Zero-point energy of SrOH with the exact kinetic energy

In SrOH, let ρ₁ and ρ₂ be the vectors from the central O to Sr and H, in units of 2.109 and 0.955 Å, and θ the angle between them. Put uᵢ = 1/|ρᵢ|, zᵢ = 1 − uᵢ and d = cos θ + 1. With the commonest isotopes and the centre of mass removed, in cm⁻¹,

H = −0.04311∇₁² − 18.34∇₂² − (0.4868∇₁ + 1.075∇₂)² + V₁ + V₂ + (0.04311u₁² + 18.34u₂²)(160d − 38d²) + W,
V₁ = 255000z₁² − 641000z₁³ + 2×10⁸ z₁⁶,
V₂ = 197000z₂² − 36000z₂³ + 20000z₂⁶,
W = 4800z₁z₂.

The potential was fitted to B3LYP/def2-TZVPP gradients near equilibrium, except for the sixth powers, which were added to keep each Vᵢ above most of its quadratic term. The bend had its last coefficient reduced in size, to leave it one minimum. The rounded numbers define H. Bound the lowest of its levels E₀ ≤ E₁ ≤ … with zero angular momentum. All claims are about this model, not about experiment.

Bounds, including any figure marked "at least", are rounded outwards (lower ones down, upper ones up), and the coefficients of inequalities in the safe direction. Gaps and percentages come from the printed bounds.

Three steps lead to a solvable operator below H. The term with the sum of gradients is the central O atom's kinetic energy, which is nonnegative and is dropped. By Sturm's theorem V₁ ≥ 210000z₁² and V₂ ≥ 176000z₂². And completing squares, 4800z₁z₂ ≥ −11400z₁² − 506z₂².

At zero angular momentum ψ depends only on the lengths ρᵢ and on c = cos θ, and on ρ₁ρ₂ψ each −∇ᵢ² acts as −∂²/∂ρᵢ² + uᵢ²L², with L² = −∂_c(1 − c²)∂_c. What is left therefore separates, since both bonds see the same angular operator L² + 160d − 38d². Its lowest levels λ are at least 17.14 and 50.38, as found in Legendre polynomials with the potential among high degrees replaced by its minimum.

Each bond is then a Kratzer problem k(−∂²/∂ρ² + λu²) + Dz², with levels D(1 − g/n²) for g = D/k and n = v + ½ + √(g + λ + ¼), v = 0, 1, …. For O–Sr, k = 0.04311 and D = 210000 − 11400 = 198600, so g ≈ 4606820 and the lowest has n − √g ≈ 0.504051 and an energy of at least 93.24. For O–H, k = 18.34 and D = 176000 − 506 = 175494, so g ≈ 9568.92 and the lowest has n − √g ≈ 0.588847 and an energy of at least 2093.89. Adding the two bonds' energies at the same λ, for quanta (v₁, v₂, angular), gives E₀ ≥ 2187.13 from (0, 0, 0), E₁ ≥ 2371.93 from (1, 0, 0), E₂ ≥ 2556.47 from (2, 0, 0) and E₃ ≥ 2740.75 from (3, 0, 0) (100 ms).

That bound on E₀ is 349 under the best upper bound below, or 14% of E₀. In the best trial state below (uncertified), the central atom's kinetic energy accounts for 179 of it, the lowered stretching curves for 123 and the cross terms for 8; the other 39 is gained by relaxing the state.

Temple's inequality needs a bound on E₁ above E₀ ≈ 2536.0, and 2371.93 is below it. Call the separable operator H₀. The levels of H₀ + t(H − H₀) rise with t, so a lower bound at one t holds at all larger t, and for H. If at some t a level's Ritz value is under the known bound on the next, Lehmann's method bounds that level and all lower ones from below. Starting from the separable state (3, 0, 0), with 520 functions (25 s):

t | known | Ritz value of the level beneath, at this t | new bounds
0.12 | E₃ ≥ 2740.75 | 2720.1 | E₂ ≥ 2720.1
0.42 | E₂ ≥ 2720.1 | 2698.2 | E₁ ≥ 2698.2

Now take ρ₁^955.9 exp(−954ρ₁) ρ₂^101.3 exp(−101ρ₂) (1 − cos θ)^16 times a polynomial in ρ₁, ρ₂ and cos θ. All integrals are rational multiples of its norm (3.2 s). The Ritz energy ε is an upper bound, and with E₁ ≥ 2698.2 and the variance σ², Temple's lower bound is ε − σ²/(2698.2 − ε), provided that the denominator is positive.

degree | functions | ε | σ² | Temple's bound | gap/E₀
0 | 1 | 2544 | 28440 | 2359 | 7.3%
2 | 10 | 2536.3 | 1370 | 2527.8 | 0.34%
4 | 35 | 2535.98 | 44.15 | 2535.70 | 0.011%
6 | 84 | 2535.9686 | 0.6147 | 2535.9647 | 0.00015%
8 | 165 | 2535.96852 | 0.01386 | 2535.96842 | 3.9×10⁻⁶%
10 | 286 | 2535.96852 | 0.0008425 | 2535.96850 | 7.9×10⁻⁷%

So 2535.96850 ≤ E₀ ≤ 2535.96852 for SrOH. The harmonic frequencies of this H are 3920.1, 520.8, 350.0 and 350.0, and half their sum, 2570.45, is too high by at least 34. The best state has ⟨z₁⟩ = 0.00287, ⟨z₂⟩ = 0.0128 and ⟨d⟩ = 0.061, uncertified.

Gaps and ratios use the printed bounds unless stated. Intermediate decimals and uncertified values are each rounded from full precision, but the half sum and the gain from relaxing use the printed ones. The final lower bound is the row of degree 10.